Cutting planes from counting electrons and coupling spins: 8 electrons in 7 orbitals of Ti(O)H⁻ with its Ti–H bond stretched to 3.05 Å

Ti(O)H⁻, bent to 120°, with its Ti–H bond stretched from 1.73 to 3.05 Å. It lies in the xy plane. Bond lengths in Å: Ti–O 1.64. We keep 8 electrons in 7 localized ROHF/def2-SVP orbitals of the triplet, and freeze the other 24. Filled in the mean field: 1 = σ(Ti–O), 2 = π(Ti–O), 3 = σ(Ti–H). Half filled: 4 = dxz(Ti), 5 = s(Ti). Empty: 6 = π*(Ti–O), 7 = σ*(Ti–O).

H = Σ h_pq E_pq + ½ Σ (pq|rs)(E_pq E_rs − δ_qr E_ps), where E_pq = a_p†a_q + b_p†b_q, and a and b annihilate up and down electrons. Our bounds are for this finite model, defined by these rounded integrals, with h_pq = h_qp, (pq|rs) = (qp|rs) = (rs|pq) and all others zero. Repulsion integrals under 8 were replaced by their mean field. All energies are in millihartree.
h11 = −3519, h22 = −2909, h33 = −1493, h44 = −2415, h55 = −1640, h66 = −2408, h77 = −2411, h13 = −15, h15 = 38, h16 = 8, h17 = 194, h23 = −1, h25 = 20, h26 = 94, h35 = −36, h36 = −90, h37 = 17, h56 = 146, h57 = 198, h67 = 24
(11|11) = 803, (11|22) = 623, (11|33) = 156, (11|44) = 398, (11|55) = 244, (11|66) = 444, (11|77) = 506, (22|22) = 636, (22|33) = 146, (22|44) = 323, (22|55) = 217, (22|66) = 382, (22|77) = 399, (33|33) = 430, (33|44) = 194, (33|55) = 174, (33|66) = 208, (33|77) = 188, (44|44) = 677, (44|55) = 329, (44|66) = 554, (44|77) = 545, (55|55) = 291, (55|66) = 302, (55|77) = 303, (66|66) = 546, (66|77) = 524, (77|77) = 568
(12|12) = 61, (16|16) = 9, (17|17) = 120, (26|26) = 76, (27|27) = 11, (35|35) = 19, (36|36) = 16, (45|45) = 12, (46|46) = 21, (47|47) = 22, (56|56) = 15, (57|57) = 18, (67|67) = 17
(11|15) = −17, (11|16) = −8, (11|17) = −138, (11|26) = −72, (11|35) = 15, (11|36) = 23, (11|56) = −30, (11|57) = −40, (11|67) = −8, (22|17) = −123, (22|26) = −111, (22|35) = 12, (22|36) = 17, (22|56) = −19, (22|57) = −29, (33|17) = 18, (33|26) = 15, (33|35) = −60, (33|36) = −41, (33|37) = −17, (33|56) = 11, (33|67) = 8, (44|15) = −19, (44|17) = 101, (44|25) = −18, (44|26) = 87, (44|35) = 23, (44|36) = 38, (44|56) = −56, (44|57) = −63, (44|67) = −20, (55|17) = 38, (55|26) = 34, (55|35) = 18, (55|36) = 14, (55|56) = −21, (55|57) = −13, (66|15) = −18, (66|17) = 62, (66|25) = −16, (66|26) = 56, (66|35) = 15, (66|36) = 33, (66|56) = −52, (66|57) = −54, (66|67) = −16, (77|15) = −21, (77|17) = 49, (77|25) = −15, (77|26) = 40, (77|35) = 20, (77|36) = 33, (77|56) = −51, (77|57) = −56, (77|67) = −17
(12|16) = −9, (12|27) = −19, (12|67) = 13, (14|47) = 8, (16|27) = 8, (17|26) = 78, (17|36) = 8, (17|56) = −14, (17|57) = −14, (26|56) = −12, (26|57) = −10, (35|36) = 15

How far can a lower bound on the energy E of the lowest triplet be raised by linear inequalities that can be derived by hand, with no new matrix conditions? The variational 2-RDM (two-electron reduced density matrix) lower bound, or bootstrap, is a semidefinite program. Its unknowns are the one- and two-body moments (expectation values), and it minimizes ⟨H⟩ under conditions that the true state meets. The moments that it finds, the minimizer, need not be those of any state. They can be taken real, and averaged over spin rotations and the changes of orbitals' signs that leave H unchanged. For an open shell, averaging over rotations makes the program smaller but the bound weaker. We start with the sum rules ⟨N⟩ = 8, ⟨E_pq N⟩ = 8⟨E_pq⟩ and ⟨S²⟩ = 2, and with ⟨O†O⟩ ≥ 0 for every O that removes two electrons (the P condition), adds two (Q) or moves one (G). At each step we try several further conditions, and keep the cheapest that gains at least three quarters as much as the best.

For orbital 1, say, n1 = E11, m1 = 2 − n1, q1 = n1 − 1, S1 is its spin, and z1, s1 and d1 project on zero, single and double occupation. A configuration lists the number of electrons in each orbital. The upper bound comes from a trial state, here the lowest triplet eigenvector, at −11086.197. Its main configurations, with their weights rounded down, are 2221100 96.2%, 1121111 1.3%, 2121110 0.79%, 2021120 0.65%, 0221102 0.44%, 1221101 0.08%. Numbers are computed in floating point unless they are called proved. Proved bounds are rounded outwards. Unproved energies and gains can be off by 1 in their last digit, as we round them so that they add up. Working uses the printed numbers, an expectation value given without working uses the unrounded moments, and a 0 may be a small number rounded.

Step 1. P, Q and G give −11089.503, which leaves a gap of 3.306. We show a few of the moments, rounded, in units of 10⁻⁴. We mostly pick ones that differ a lot from the trial state's, or that a test below depends on.
moment | meaning | trial state | minimizer
d6 | π*(Ti–O) doubly occupied | 81 | 114
s5 | s(Ti) singly occupied | 9968 | 9870
m2q4 | holes in π(Ti–O) times excess electrons in dxz(Ti) | 0 | −166
S2·S4 | spin correlation of π(Ti–O) and dxz(Ti) | −8 | 35
S4·S6 | spin correlation of dxz(Ti) and π*(Ti–O) | 12 | 69
E42² | a pair from π(Ti–O) to dxz(Ti) | 0 | 19
E71E62 | electrons from σ(Ti–O) to σ*(Ti–O) and from π(Ti–O) to π*(Ti–O) | −2171 | −2286
Against the trial state, the minimizer changes the terms of H that move no electrons by +5.09. Among the others, it saves most on moving two electrons from σ(Ti–O) and π(Ti–O) to π*(Ti–O) and σ*(Ti–O) (−1.84), then a pair from π(Ti–O) to π*(Ti–O) (−1.60), then a pair from σ(Ti–O) to σ*(Ti–O) (−1.19).

To find the numbered tests, we scan thousands of simple inequalities at the minimizer, and pick a few that it breaks, favouring short ones with a large estimated gain.

(1) While dxz(Ti) holds one electron, the other orbitals have spin ½ or 3/2, to make 1 in all. Then S4·S = ½(S² + S4² − (S − S4)²) is 1 or −½. So S4·S ≤ s4.
⟨S4·S⟩ = ⟨¾ s4 + S1·S4 + S2·S4 + S3·S4 + S4·S5 + S4·S6 + S4·S7⟩ = ¾(9922) + (−6) + 35 + 6 + 2471 + 69 + 39 = 10055.5
⟨s4 − S4·S⟩ = 9922 − 10055.5 = −133.5, which is impossible. The trial state gives 5.9.

(2) An odd number of electrons in dxz(Ti) leaves a net spin. With Y = q4 and T = 2 S2 − S4 + 2 S6, Y + 2Tz is odd, so its square is at least 1, and averaging over rotations gives 3Y² + 4T² ≥ 3.
⟨Y²⟩ = ⟨1 − s4⟩ = 10000 − 9922 = 78
⟨T²⟩ = ⟨3 s2 + ¾ s4 + 3 s6 − 4 S2·S4 + 8 S2·S6 − 4 S4·S6⟩ = 3(256) + ¾(9922) + 3(248) − 4(35) + 8(−179) − 4(69) = 7105.5
⟨3Y² + 4T² − 3⟩ = 3(78) + 4(7105.5) − 30000 = −1344, which is impossible. The trial state gives 248. Mixing in 1344/1592 ≈ 84% of the trial state would repair it, so alone it can close at most that much of the gap.

(3) An orbital that is empty or doubly occupied acts as a spin ½ (Anderson's pseudospin), which adding a pair flips. W = ¼[(n2 − 1)(n4 − 1) + (E24² + E42²)] is a product of the pseudospins of π(Ti–O) and dxz(Ti). It is ¼ or −¾ if neither is singly occupied, and otherwise 0. So W ≤ ¼(1 − s4).
⟨¼(1 − s4) − W⟩ = ⟨¼ − ¼ q4 − ¼ s4 + ¼ m2q4 − ½ E42²⟩ = 2500 − ¼(−41) − ¼(9922) + ¼(−166) − ½(19) = −21.25, which is impossible. The trial state gives 0.

A condition's cost is its number of Lagrange multipliers: one for an equation or inequality, and r(r + 1)/2 for each spin block with r rows, which makes 3724 for P, Q and G. Its gain is the rise in the bound when we add it and solve again.
condition | cost | gain
(1) alone | 1 | 0.108
(2) alone | 1 | 0.047
(3) alone | 1 | 0.034
(1) for every choice of orbitals | 7 | 0.238
(3) for every choice of orbitals | 42 | 0.034
(2) for every choice of orbitals | 105 | 0.063
We keep (1) for every choice of orbitals, and the gap falls to 3.068.

Step 2.
moment | meaning | trial state | minimizer
m2q4 | holes in π(Ti–O) times excess electrons in dxz(Ti) | 0 | −145
q4n6 | excess electrons in dxz(Ti) times electrons in π*(Ti–O) | 0 | −150
q5n6 | excess electrons in s(Ti) times electrons in π*(Ti–O) | −18 | 118
S4·S6 | spin correlation of dxz(Ti) and π*(Ti–O) | 12 | 74
E71E62 | electrons from σ(Ti–O) to σ*(Ti–O) and from π(Ti–O) to π*(Ti–O) | −2171 | −2275

(4) X = m2 + 2 q4 takes integer values, so X² ≥ X.
⟨X⟩ = ⟨m2 + 2 q4⟩ = 444 + 2(−23) = 398
⟨X²⟩ = ⟨4 + m2 + 2 z2 − 4 s4 + 4 m2q4⟩ = 40000 + 444 + 2(94) − 4(9947) + 4(−145) = 264
⟨½X(X − 1)⟩ = ½(264) − ½(398) = −67, which is impossible. The trial state gives 74. So alone it can close at most 67/141 ≈ 48% of the gap.

(5) An odd number of electrons in π*(Ti–O) leaves a net spin. With Y = 2 q4 + n6 − 1 and T = 2 S3 + S6, Y + 2Tz is odd, so 3Y² + 4T² ≥ 3.
⟨Y²⟩ = ⟨5 − 4 q4 − n6 − 4 s4 + 2 d6 + 4 q4n6⟩ = 50000 − 4(−23) − 473 − 4(9947) + 2(114) + 4(−150) = 9459
⟨T²⟩ = ⟨3 s3 + ¾ s6 + 4 S3·S6⟩ = 3(5) + ¾(246) + 4(−3) = 187.5
⟨3Y² + 4T² − 3⟩ = 3(9459) + 4(187.5) − 30000 = −873, which is impossible. The trial state gives 20.7.

(6) W = ¼[(n5 − 1)(n6 − 1) − (E56² + E65²)] is a product of the pseudospins of s(Ti) and π*(Ti–O). It is ¼ or −¾ if neither is singly occupied, and otherwise 0. So W ≤ ¼(1 − s5).
⟨¼(1 − s5) − W⟩ = ⟨¼ + ¼ q5 − ¼ s5 − ¼ q5n6 + ½ E65²⟩ = 2500 + ¼(−6) − ¼(9919) − ¼(118) + ½(−32) = −26.75, which is impossible. The trial state gives 4.8. So alone it can close at most 26.75/31.55 ≈ 85% of the gap.

A triangle inequality says that the probabilities of an occupation pattern on three spin orbitals and of its opposite have a nonnegative sum.
condition | cost | gain
(4) alone | 1 | 0.037
(5) alone | 1 | 0.096
(6) alone | 1 | 0.082
(2) alone | 1 | 0.002
(4), (5) and (6) | 3 | 0.127
(4) for every choice of orbitals | 42 | 0.037
(6) for every choice of orbitals | 42 | 0.107
(2) for every choice of orbitals | 105 | 0.009
(5) for every choice of orbitals | 210 | 0.096
all triangle inequalities | 728 | 0.129
We keep (4), (5) and (6), and the gap falls to 2.941.

Step 3.
moment | meaning | trial state | minimizer
d6 | π*(Ti–O) doubly occupied | 81 | 110
s4 | dxz(Ti) singly occupied | 10000 | 9937
q4q5 | excess electrons in dxz(Ti) times excess electrons in s(Ti) | 0 | −64
S4·S6 | spin correlation of dxz(Ti) and π*(Ti–O) | 12 | 80
E71E62 | electrons from σ(Ti–O) to σ*(Ti–O) and from π(Ti–O) to π*(Ti–O) | −2171 | −2275

(7) W = 3 S2·S6 − 5 S4·S6 vanishes unless π*(Ti–O) has an unpaired electron. If only orbital 2 has one too, W ≥ −9/4, and if only 4 has, W ≥ −5/4. If both have, W is −½ in the quartet and −3 or 4 in the doublets. So W ≥ −3 s6.
⟨3 s6 + 3 S2·S6 − 5 S4·S6⟩ = 3(248) + 3(−176) − 5(80) = −184, which is impossible. The trial state gives 145. So alone it can close at most 184/329 ≈ 56% of the gap.

(8) An odd number of electrons in s(Ti) leaves a net spin. With Y = q5 and T = 2 S2 − S5 + 2 S6, Y + 2Tz is odd, so 3Y² + 4T² ≥ 3.
⟨Y²⟩ = ⟨1 − s5⟩ = 10000 − 9905 = 95
⟨T²⟩ = ⟨3 s2 + ¾ s5 + 3 s6 − 4 S2·S5 + 8 S2·S6 − 4 S5·S6⟩ = 3(254) + ¾(9905) + 3(248) − 4(27) + 8(−176) − 4(34) ≈ 7283
⟨3Y² + 4T² − 3⟩ = 3(95) + 4(7283) − 30000 = −583, which is impossible. The trial state gives 309. So alone it can close at most 583/892 ≈ 65% of the gap.

(9) X = m3 − q4 − q5, or 4 less the electrons in σ(Ti–H), dxz(Ti) and s(Ti), takes integer values, so X² ≥ X.
⟨X⟩ = ⟨m3 − q4 − q5⟩ = 28 − (−53) − 25 = 56
⟨X²⟩ = ⟨2 + m3 + 2 z3 − s4 − s5 − 2 m3q4 − 2 m3q5 + 2 q4q5⟩ = 20000 + 28 + 2(10) − 9937 − 9905 − 2(2) − 2(19) + 2(−64) = 36
⟨½X(X − 1)⟩ = ½(36) − ½(56) = −10, which is impossible. The trial state gives 6.9. So alone it can close at most 10/16.9 ≈ 59% of the gap.

condition | cost | gain
(7) alone | 1 | 0.113
(8) alone | 1 | 0.020
(9) alone | 1 | 0.022
(7), (8) and (9) | 3 | 0.155
(9) for every choice of orbitals | 35 | 0.022
(8) for every choice of orbitals | 105 | 0.021
(2) for every choice of orbitals | 105 | 0.021
(7) for every choice of orbitals | 210 | 0.119
all triangle inequalities | 728 | 0.040
We keep (7), (8) and (9), and the gap falls to 2.786.

In one more step we solve with 5 conditions, but the one that we would keep narrows the gap by under 1%. We stop without it.

Erdahl's T1 condition is ⟨O†O + OO†⟩ ≥ 0 for any sum O of products of three annihilators. The three-body terms cancel. T2 is like T1, but for products of a creator followed by two annihilators. T2′ extends T2 by letting each of its two squares add its own single annihilators, on any of the same orbitals, to O.
These three additions cost 13, and close 16% of the gap. Leaving out each addition in turn would lose 0.409, 0.175 and 0.155. For comparison, P, Q and G would leave 1.220 with all of T1 at a cost of 6958, or 0.263 with all of T2′ at a cost of 74781. On top of all of T2′, our inequalities would add next to nothing.

For the member of the multiplet with Sz = S, which S₊ annihilates, instead of the average over rotations, P, Q and G alone would cost 10675 and leave an energy gap of 0.502.

For the conditions that we kept, the Lagrange multipliers write H as a constant plus terms with nonnegative expectation values (a sum-of-squares certificate, too long to print). Rounding them and the trial state, checking in exact arithmetic and rounding the result outwards proves −11088.984 ≤ E ≤ −11086.197.
Evaluating the certificate in the trial state shows where the remaining gap is, rounded so as to add up: 0.438 in P, 0.384 in Q, 1.742 in G, 0.029 in (1) for every choice of orbitals, 0.022 in (4), (5) and (6) and 0.171 in (7), (8) and (9).